Bounds from concavity in the spinless t–V model on the tetramerized chain at n = 3/8

Spinless fermions move on an infinite one-dimensional lattice with sites A, B, C and D in each cell. Each cell's bonds, with the far end's cell offset in brackets, are of three types:
  α (in tetramers): A–B, C–D, with t = 1, V = 0.5
  β (in tetramers): B–C, with t = 1, V = 0.5
  γ (between tetramers): D–A(1), with t = 0.8, V = 0.4
Each site has two bonds.

  H = Σ_bonds [−t T_ij + V n_i n_j],

with T_ij = c†_i c_j + h.c. and n_i = c†_i c_i. There are n = 3/8 fermions per site, or 3/2 per cell, and e is the ground-state energy per site. Let x = 0.8 be the hopping on the γ bonds. What do energy bounds at other values of x prove about w = ⟨∂H/∂x⟩ per site, in any ground state at x = 0.8?

Bounds on e and w are rounded outwards (lower ones down, upper ones up). Gaps come from the printed numbers.

Here w = −0.25⟨T_ij on γ bonds⟩, averaged over equivalent terms. The ground state at x = 0.8 is a trial state at any other x, so e(x) ≤ e(0.8) + (x − 0.8)w. A lower bound at a larger x therefore limits w from below, and one at a smaller x from above.

Lower bounds come from Anderson's argument. In a symmetry-averaged state equivalent terms have equal means, so one cell of H − μ Σ n_i has the same mean as any cluster operator h with the same total coefficient for each type of term. That mean is at least the lowest level of h over all particle numbers. The equivalent sites are A ~ D and B ~ C. The coefficients are optimized on the sites B0 C0 D0 A1 B1 C1, and then on A0 B0 C0 D0 A1 B1 C1 D1 A2 B2 C2 D2 A3, in 3 s a point. Sites are named by position, so B1 is site B of cell 1. Upper bounds are from matrix-product states of bond dimension up to 56. The gap between the two is given relative to the energy that the upper bound gains over uncorrelated sites, filled at random.

At x = 0.8, with sites numbered from 1 as listed, the coefficients on six sites, at μ = −0.4, round to
  h = −2(T_23 + T_45)/2 − (T_12 + T_56)/2 − 0.8 T_34 + (n_2 n_3 + n_4 n_5)/2 + 0.5(n_1 n_2 + n_5 n_6)/2 + 0.4 n_3 n_4 + 0.8(n_3 + n_4)/2 − 0.1(n_1 + n_6)/2 + 0.9(n_2 + n_5)/2.
With 0, 1, 2, … fermions the lowest levels are about 0.00, −1.14, −1.665, −1.666, −1.18, 0.72, 3.50. The proved minimum gives e ≥ [−1.6656 − 0.4 × 1.5]/4 = −0.5664.

At x = 1.6, the coefficients on six sites, at μ = −0.48, round to
  h = −2(T_23 + T_45)/2 − (T_12 + T_56)/2 − 1.6 T_34 + (n_2 n_3 + n_4 n_5)/2 + 0.5(n_1 n_2 + n_5 n_6)/2 + 0.4 n_3 n_4 + 0.96(n_3 + n_4)/2 + 0.15(n_1 + n_6)/2 + 0.81(n_2 + n_5)/2.
The levels are about 0.00, −1.65, −2.026, −2.029, −1.29, 0.39, 3.82. The proved minimum gives e ≥ [−2.0287 − 0.48 × 1.5]/4 ≥ −0.6872. A separate certificate, not shown, has less rounded coefficients, and its own minimum over all particle numbers gives −0.6867.

The table's other lower bounds, including all those on 13 sites, come from separate certificates that are not shown. Unless stated otherwise, what follows uses the better lower bound in each row.
x | lower bound, 6 sites | lower bound, 13 sites | upper bound | uncorrelated sites | gap
0 | −0.5034 | −0.4586 | – | – | –
0.2 | −0.5116 | −0.4732 | – | – | –
0.4 | −0.5254 | −0.4931 | −0.4896 | 0.0668 | 0.63%
0.6 | −0.5439 | −0.5163 | – | – | –
0.8 | −0.5664 | −0.5422 | −0.5365 | 0.0668 | 0.94%
1.2 | −0.6214 | −0.6014 | – | – | –
1.6 | −0.6867 | −0.6690 | −0.6624 | 0.0668 | 0.91%
2.4 | −0.8384 | −0.8235 | – | – | –
3.2 | −1.0077 | −0.9950 | – | – | –

The chords from x = 0.8 are:
  to 0: w ≤ (−0.5365 + 0.4586)/0.8 ≤ −0.097
  to 0.2: w ≤ (−0.5365 + 0.4732)/0.6 ≤ −0.105
  to 0.4: w ≤ (−0.5365 + 0.4931)/0.4 ≤ −0.108
  to 0.6: w ≤ (−0.5365 + 0.5163)/0.2 ≤ −0.101
  to 1.2: w ≥ (−0.6014 + 0.5365)/0.4 ≥ −0.163
  to 1.6: w ≥ (−0.6690 + 0.5365)/0.8 ≥ −0.166
  to 2.4: w ≥ (−0.8235 + 0.5365)/1.6 ≥ −0.180
  to 3.2: w ≥ (−0.9950 + 0.5365)/2.4 ≥ −0.192
So −0.163 ≤ w ≤ −0.108, from x = 1.2 and 0.4. The trial state has −0.133 (uncertified). With six sites the range is −0.188 to −0.041. The short chord to 0.6 is not the best, and over so small a step the gap 0.0057 amounts to 0.029 in w.

At x = 0.4 the best chords go to 0.8 and 0.2: w ≥ (−0.5422 + 0.4896)/0.4 ≥ −0.132 and w ≤ (−0.4896 + 0.4732)/0.2 ≤ −0.082, against −0.101 in the trial state.
At x = 1.6 the best chords go to 2.4 and 1.2: w ≥ (−0.8235 + 0.6624)/0.8 ≥ −0.202 and w ≤ (−0.6624 + 0.6014)/0.4 ≤ −0.152, against −0.179 in the trial state.
Thus w falls by at least 0.02 from x = 0.4 to 1.6. Concavity also fills in the table: e(1) is at least the average of −0.5422 and −0.6014, so at least −0.5718, and at most −0.5365 + 0.2 × (−0.108) ≤ −0.5581.